Band bottom of a tetragonal array of quantum dots with space group P4₂/mnm

A particle in the infinite continuum has H = −∇²/(4π²) + V. The cell is spanned by perpendicular vectors of lengths 1, 1 and 1.5. With centres in fractional coordinates, V = −0.5 in balls of radius 0.26 centred at (0.2, 0.8, 1/2), (0.3, 0.3, 0), (0.7, 0.7, 0) and (0.8, 0.2, 1/2); and V = 0 elsewhere. Bound its least energy E₀.

Bounds are rounded outwards (lower ones down, upper ones up), and each term in a sum's upper bound is rounded up. Percentage widths come from the printed numbers.

The balls fill f = 4×(4π/3)×0.26³/1.5 ≈ 0.1963258 of the cell. So ⟨V⟩ ≈ −0.098163, its variance is σ² ≈ 0.039445, and −0.5 ≤ E₀ ≤ −0.0981. Wave vectors are listed in the reciprocal basis, so exp(2πi G·r) is periodic for integers G = (h, j, l), and |G|² = h² + j² + (4/9)l². The ground state is periodic, and every wave but the constant has kinetic energy t = |G|² ≥ 4/9. Temple's bound is ⟨V⟩ − σ²/(4/9 − 0.5 − ⟨V⟩) ≥ −1.024, no better than min V. Capping all those t at 4/9 lowers H to 4/9 + V minus 4/9 times the projector on the constant. So E is a lower bound if 4/9 + V − E is positive, with harmonic mean at least 4/9. At E = −0.2385 that mean is 1/(0.1963258/(4/9 − 0.2615) + 0.8036742/(4/9 + 0.2385)) ≈ 0.44446.

The Fourier coefficients are V(G) = V f F S, where F = 3(sin x − x cos x)/x³ at x = 2π|G| × radius, and S is the mean of exp(−2πi G·r) over the centres. Let w sum |V(G)|² over a set of equivalent G, so that by Parseval the w total σ². Among the first shells, it vanishes for (0, 0, 1), (1, 0, 0) and (1, 0, 2). Off the constant, H ≥ t − 0.5, so by the Schur complement any E below −1/18 with Σ w/(t − 0.5 − E) ≤ ⟨V⟩ − E is a lower bound. Try E = −0.1175, with F and w calculated from unrounded values:

G | count | t | x | F | S | w | w/(t − 0.3825) ≤
(1, 0, 1) | 8 | 13/9 | 1.96 | 0.664 | −0.309 | 0.003245 | 0.00306
(0, 0, 2) | 2 | 16/9 | 2.18 | 0.599 | 1 | 0.006921 | 0.00497
(1, 1, 0) | 4 | 2 | 2.31 | 0.559 | 0.095 | 0.000110 | 0.00007
(1, 1, 1) | 8 | 22/9 | 2.55 | 0.483 | −0.905 | 0.01469 | 0.00713
(1, 1, 2) | 8 | 34/9 | 3.18 | 0.294 | 0.095 | 6.09×10⁻⁵ | 0.00002

The remaining 0.01442, or 37% of σ², has t ≥ 4 and adds at most 0.00399. The total, 0.01924, is under ⟨V⟩ − E ≥ 0.01933, so E₀ ≥ −0.1175, which beats −0.2385.

In real space, cut out a ball of radius 0.282 around each dot, with a free (Neumann) wall, which can only lower the energy. These don't overlap, and H ≥ 0 between them. At E = −0.3938 the radial solution sin(qr)/r has q ≈ 2.0476, no node, and u′/u ≈ −0.370 at r = 0.26. The outer solution, with decay rate 3.943 and no slope at the wall, has the lower value −0.371 there. Joined, they make a positive u with Hu ≥ Eu, so E₀ ≥ −0.3938, which is no better than −0.1175.

Now keep all waves below t = Λ, and write [g] for a function's matrix in them. Schur's bound subtracts ([V²] − [V]²)/(Λ − 0.5 − E) from [V]. Capping the kinetic energy at Λ replaces [V] by [1/(Λ + V − E)]⁻¹ − Λ + E, since a positive g is at least [1/g]⁻¹. Either way, E is a lower bound if t plus that matrix has no eigenvalue below E.

waves | Λ | Ritz (upper) | Schur | capped | width/(⟨V⟩ − E₀) | time
1 | 4/9 | −0.09 | −0.28 | −0.24 | 1004% | 5 ms
17 | 2 | −0.104 | −0.125 | −0.123 | 127% | 5 ms
45 | 4 | −0.1115 | −0.1165 | −0.1161 | 31% | 10 ms
145 | 76/9 | −0.1127 | −0.1142 | −0.1142 | 10% | 36 ms
375 | 16 | −0.11302 | −0.11355 | −0.11354 | 3.5% | 0.3 s
1009 | 265/9 | −0.11310 | −0.11333 | −0.11333 | 1.5% | 3.0 s

So −0.11333 ≤ E₀ ≤ −0.11310. The table's percentages take ⟨V⟩ − E₀ as 0.014937. From 145 waves on, the width falls about as Λ^−1.5. The Ritz state has kinetic energy 0.017, and 26% of its weight in the balls, which fill 20%.

Second-order perturbation theory has Σw/t ≈ 0.00225 + 0.00389 + 0.00006 + 0.00601 + 0.00002, plus at most 0.00361. Its energy, in [−0.1141, −0.1103], isn't placed on either side of E₀ by these bounds.

At other strengths:

V scaled by | ⟨V⟩ | capped, one wave | E₀ from 375 waves
−1 | 0.0982 | 0.0487 | [0.08580, 0.08618]
0.25 | −0.0245 | −0.0312 | [−0.02543, −0.02539]
1 | −0.0982 | −0.2385 | [−0.11354, −0.11302]
4 | −0.3927 | −1.6607 | [−0.711, −0.699]